CH⁶⁺ at a bond length of 0.3, 2sσ state: a lower bound for an excited state, by cutting at its nodes

An electron moves around two fixed nuclei on the z axis: A, of charge 6, at z = −0.15, and B, of charge 1, at z = 0.15. Its distances are a from A and b from B. In atomic units, without the constant Coulomb energy between A and B,
  H = −∇²/2 + V, with V = −6/a − 1/b.
Use the prolate spheroidal coordinates λ = 10(a + b)/3 and μ = 10(a − b)/3, and let p = λ² − μ², so that λ ≥ 1, −1 ≤ μ ≤ 1 and V = 100μ/(3p) − 140λ/(3p). The eigenfunctions with angular momentum 0 about the axis can be taken to be a function of λ times a function of μ. E is the energy of the one with one node in λ and no nodes in μ, named here by its united-atom limit. Numerically, E ≈ −5.66582 (computed). The task is to prove E ≥ −5.67 without a basis set.

On functions of λ and μ, 0.045p(H + 5.67) acts as the sum of
  L = −(λ² − 1)∂²/∂λ² − 2λ∂/∂λ + 0.25515λ² − 2.1λ and
  M = −(1 − μ²)∂²/∂μ² + 2μ∂/∂μ + 1.5μ − 0.25515μ².
Let F be L's eigenvalue with one node, and G be M's with no nodes. If −5.67 is replaced by a higher energy, F + G falls, because p > 0, and it vanishes at E. So the claim is that F + G ≥ 0. Numerically F ≈ 0.43922 and G ≈ −0.43658, so the two lower bounds can afford to lose 0.00264 between them.

To bound an eigenvalue with n nodes, cut the range at any n points. Vanishing there is n conditions, so by the min–max principle the eigenvalue is at least the lowest of the pieces' own lowest eigenvalues, for functions that vanish at the cuts. Nothing is lost if the cuts are at the true nodes. By Barta's inequality, a piece's lowest eigenvalue is at least the infimum of w = Lφ/φ, or Mφ/φ, for any smooth φ that is positive inside it. Take φ to be exp(−S) times a factor that vanishes at the cuts, with separate coefficients in S on each piece. Each round works on one variable, and first tries moving its cuts, if any are free to move. If there are none, or that wins back too little of the loss, it adds a term instead. The terms to try are drawn at random from a short list, with some constants sized from the computed mean of λ on its outermost piece. They are judged by the total over the pieces, since moving the cuts can share out a gain. Optimized values are only computed. The losses come from the printed numbers, as does the final percentage, which is rounded up.

A hydrogen-like 2s orbital with this energy has its radial node at r ≈ 0.297. At that distance from the axis in the midplane, λ = √(1 + 400r²/9), so first cut at λ = 2.2. With only λ in S, some piece has no bound (computed), so include ln(λ) too.
On 1 ≤ λ ≤ 2.2, with φ = (2.2 − λ) exp(−αλ − β ln(λ)),
  w = −β(λ² − 1)/λ² + 2β + (2α − 2.1)λ + 0.25515λ² − 2β(λ² − 1)/(λ(2.2 − λ)) − 2α(λ² − 1)/(2.2 − λ) + 2λ/(2.2 − λ) − (β/λ + α)²(λ² − 1).
The best choice is α ≈ 0.565 and β ≈ 0.009, for which inf w ≈ 0.97.
On λ ≥ 2.2, with φ = (λ − 2.2) exp(−αλ − β ln(λ)),
  w = −β(λ² − 1)/λ² + 2β + (2α − 2.1)λ + 0.25515λ² + 2β(λ² − 1)/(λ(λ − 2.2)) + 2α(λ² − 1)/(λ − 2.2) − 2λ/(λ − 2.2) − (β/λ + α)²(λ² − 1).
The best choice is α ≈ 0.461 and β ≈ 0.247, for which inf w ≈ −0.36.

μ needs no cut.
On −1 ≤ μ ≤ 1, with φ = exp(−αμ),
  w = −α²(1 − μ²) + (1.5 − 2α)μ − 0.25515μ².
The best choice is α ≈ 0.660, for which inf w ≈ −0.480.

Round 1. The bounds lose 0.80 on F and 0.043 on G, so work on F. The lowest piece is λ ≥ 2.2. A piece's level rises as it shrinks, so adjust the cut numerically, towards equal bounds. Rounded, the new cut is at λ = 2.479, and inf w on the pieces is 0.4346 and 0.4347.

Round 2. The bounds lose 0.0046 on F and 0.043 on G, so work on G. The best S is about 0.66μ, for which w is −0.451, −0.480, −0.436, −0.335 and −0.176 at μ = −0.9, −0.5, 0, 0.4 and 0.8. Try another term in S:
  term | inf w
  ln(2 + μ) | −0.4610
  μ² | −0.4471
  μ⁶ | −0.4766
Keep μ², so that S = αμ + βμ².

Round 3. The bounds lose 0.0046 on F and 0.011 on G, so work on G. The best S is about 0.704μ + 0.025μ², for which w is −0.443, −0.443, −0.446, −0.418 and −0.335 at μ = −0.9, −0.5, 0, 0.4 and 0.8. Try another term in S:
  term | inf w
  1/(2 + μ) | −0.44215
  1/(2 − μ) | −0.44110
  μ⁶ | −0.44409
  μ⁴ | −0.44251
  μ³ | −0.43863
Keep μ³, so that S = αμ + βμ² + γμ³.

Round 4. The bounds lose 0.0046 on F and 0.0021 on G, so work on F. An attempt to move the cut gains little. The piece whose bound is furthest below its own computed level is λ ≥ 2.479, where the best S is about 0.501956λ − 0.05 ln(λ), for which w is 0.4581, 0.4466, 0.4348, 0.5621 and 1.5171 at λ = 2.7, 3.9, 6.4, 12.7 and 24.9. Try another term in S:
  term | inf w on each piece
  1/(1 + λ) | 0.43608, 0.44139
  1/(5 + λ) | 0.43624, 0.44304
  ln(1 + λ) | 0.43642, 0.44339
Keep ln(1 + λ), which has the highest total, so that S = αλ + β ln(λ) + γ ln(1 + λ).

Round 5. The bounds lose 0.0028 on F and 0.0021 on G, so work on F. The lowest piece is 1 ≤ λ ≤ 2.479. A piece's level rises as it shrinks, so adjust the cut numerically, towards equal bounds. Rounded, the new cut is at λ = 2.47727, and inf w on the pieces is 0.43920 and 0.43919.

The bounds are now about 0.43919 and −0.43863, whose sum is safely positive. So it is enough to prove F ≥ 0.439 and G ≥ −0.439. On each piece, try subsets of the terms, and keep the fewest that leave room for rounding. Round their coefficients one at a time, optimizing the rest again. With these rounded coefficients, each piece's inequality is one for a polynomial on an interval, and is proved by Bernstein subdivision:
  1 ≤ λ ≤ 2.47727: φ = (2.47727 − λ) exp(−S) with S = 0.5054λ − 0.0807 ln(1 + λ) gives w ≥ 0.439
  λ ≥ 2.47727: φ = (λ − 2.47727) exp(−S) with S = 0.5051236λ − 0.0018 ln(λ) − 0.077 ln(1 + λ) gives w ≥ 0.439
  −1 ≤ μ ≤ 1: φ = exp(−S) with S = 0.7168μ + 0.038μ² + 0.006μ³ gives w ≥ −0.439
Hence F + G ≥ 0, and E ≥ −5.67, which is within 0.074% of the computed E.